Ten impenetrable particles of unequal masses

Point particles of masses 1, 3, 1, 3, 1, 1, 1, 3, 3 and 2 keep that order in a hard box of length 1. H = −Σ(1/mᵢ)∂ᵢ², and ψ vanishes at every contact, so this is a billiard in a 10-simplex. Bound its ground energy E, in units of π².

Bounds are rounded outwards (lower ones down, upper ones up). Percentages come from the printed bounds.

Equal masses m are free fermions with E = 385/m, and adding mass lowers E, so 385/3 ≤ E ≤ 385.

Let s₀, …, s₁₀ be the gaps. Their product φ is positive, and its local energy Hφ/φ, whose minimum is a lower bound (Barta), is 2/(s₀s₁) + 2/(3s₁s₂) + 2/(s₂s₃) + 2/(3s₃s₄) + 2/(s₄s₅) + 2/(s₅s₆) + 2/(s₆s₇) + 2/(3s₇s₈) + 2/(3s₈s₉) + 1/(s₉s₁₀). Apply AM–GM with the weights (8, 2, 7, 3, 6, 5, 6, 3, 3, 6)/49. The resulting monomial is least at s = (8, 10, 9, 10, 9, 11, 11, 9, 6, 9, 6)/98, so π²E ≥ 8×49³/(5⁵·6²⁶·7⁷·8¹⁶·9⁴⁵·10²⁰·11²²·12⁶)^(1/49), or E ≥ 156.7.

Dropping the kinetic energy of every (k + 1)-th particle turns it into a wall that may stand anywhere. A block between walls costs e/length², and by Hölder the blocks together cost at least (Σ∛e)³. Unequal blocks are triangles and tetrahedra, certified by finite elements. Their e and all cube roots are rounded down.

k | frozen particles | blocks' masses and e | cost
1 | 1, 3, 5, 7, 9 | (3) 1/3; (3) 1/3; (1) 1; (3) 1/3; (2) 1/2 | (0.693 + 0.693 + 1 + 0.693 + 0.793)³ ≥ 58.05
1 | 2, 4, 6, 8, 10 | (1) 1; (1) 1; (1) 1; (1) 1; (3) 1/3 | (1 + 1 + 1 + 1 + 0.693)³ ≥ 103.3
2 | 1, 4, 7, 10 | (3, 1) 3.111; (1, 1) 5; (3, 3) 5/3 | (1.459 + 1.709 + 1.185)³ ≥ 82.48
2 | 2, 5, 8 | (1) 1; (1, 3) 3.111; (1, 1) 5; (3, 2) 2.062 | (1 + 1.459 + 1.709 + 1.272)³ ≥ 160.9
2 | 3, 6, 9 | (1, 3) 3.111; (3, 1) 3.111; (1, 3) 3.111; (2) 1/2 | (1.459 + 1.459 + 1.459 + 0.793)³ ≥ 138.1
3 | 1, 5, 9 | (3, 1, 3) 7.028; (1, 1, 3) 10.12; (2) 1/2 | (1.915 + 2.163 + 0.793)³ ≥ 115.5
3 | 2, 6, 10 | (1) 1; (1, 3, 1) 10.83; (1, 3, 3) 7.330 | (1 + 2.212 + 1.942)³ ≥ 136.9
3 | 3, 7 | (1, 3) 3.111; (3, 1, 1) 10.12; (3, 3, 2) 5.427 | (1.459 + 2.163 + 1.757)³ ≥ 155.6
3 | 4, 8 | (1, 3, 1) 10.83; (1, 1, 1) 14; (3, 2) 2.062 | (2.212 + 2.410 + 1.272)³ ≥ 204.7

Each particle moves in k of its k + 1 rows, so E ≥ 58.05 + 103.3 ≥ 161.3, E ≥ (82.48 + 160.9 + 138.1)/2 ≥ 190.7 and E ≥ (115.5 + 136.9 + 155.6 + 204.7)/3 ≥ 204.2. From above, try Πsᵃ, with a power a for each gap.

gap | adjacent Σ1/m | a | Σ(1/m)/(2a − 1) | mean s
s₀ | 1 | 5/4 | 2/3 | 3.5/42.5 = 0.082
s₁ | 1 + 1/3 = 4/3 | 3/2 | 2/3 | 4/42.5 = 0.094
s₂ | 1/3 + 1 = 4/3 | 3/2 | 2/3 | 4/42.5 = 0.094
s₃ | 1 + 1/3 = 4/3 | 3/2 | 2/3 | 4/42.5 = 0.094
s₄ | 1/3 + 1 = 4/3 | 3/2 | 2/3 | 4/42.5 = 0.094
s₅ | 1 + 1 = 2 | 7/4 | 4/5 | 4.5/42.5 = 0.106
s₆ | 1 + 1 = 2 | 7/4 | 4/5 | 4.5/42.5 = 0.106
s₇ | 1 + 1/3 = 4/3 | 3/2 | 2/3 | 4/42.5 = 0.094
s₈ | 1/3 + 1/3 = 2/3 | 5/4 | 4/9 | 3.5/42.5 = 0.082
s₉ | 1/3 + 1/2 = 5/6 | 5/4 | 5/9 | 3.5/42.5 = 0.082
s₁₀ | 1/2 | 1 | 1/2 | 3/42.5 = 0.071

With Σ(2a + 1) = 42.5 and the fourth column's sum, Dirichlet's integral gives π²E ≤ 41.5×40.5×(71/10)/4. A polynomial factor improves on it:

degree | terms | E ≤ | excess over 204.7 | time
0 | 1 | 302.3 | 48% | 10 ms
1 | 11 | 301.1 | 47% | 8 ms
2 | 66 | 275.9 | 35% | 20 ms
3 | 286 | 269.9 | 32% | 0.2 s

So 204.7 ≤ E ≤ 269.9, where the lower bound is the cost of freezing particles 4 and 8, since each row is a bound by itself. The last trial state has the mean gaps (0.084, 0.094, 0.094, 0.095, 0.095, 0.110, 0.109, 0.095, 0.076, 0.080, 0.068).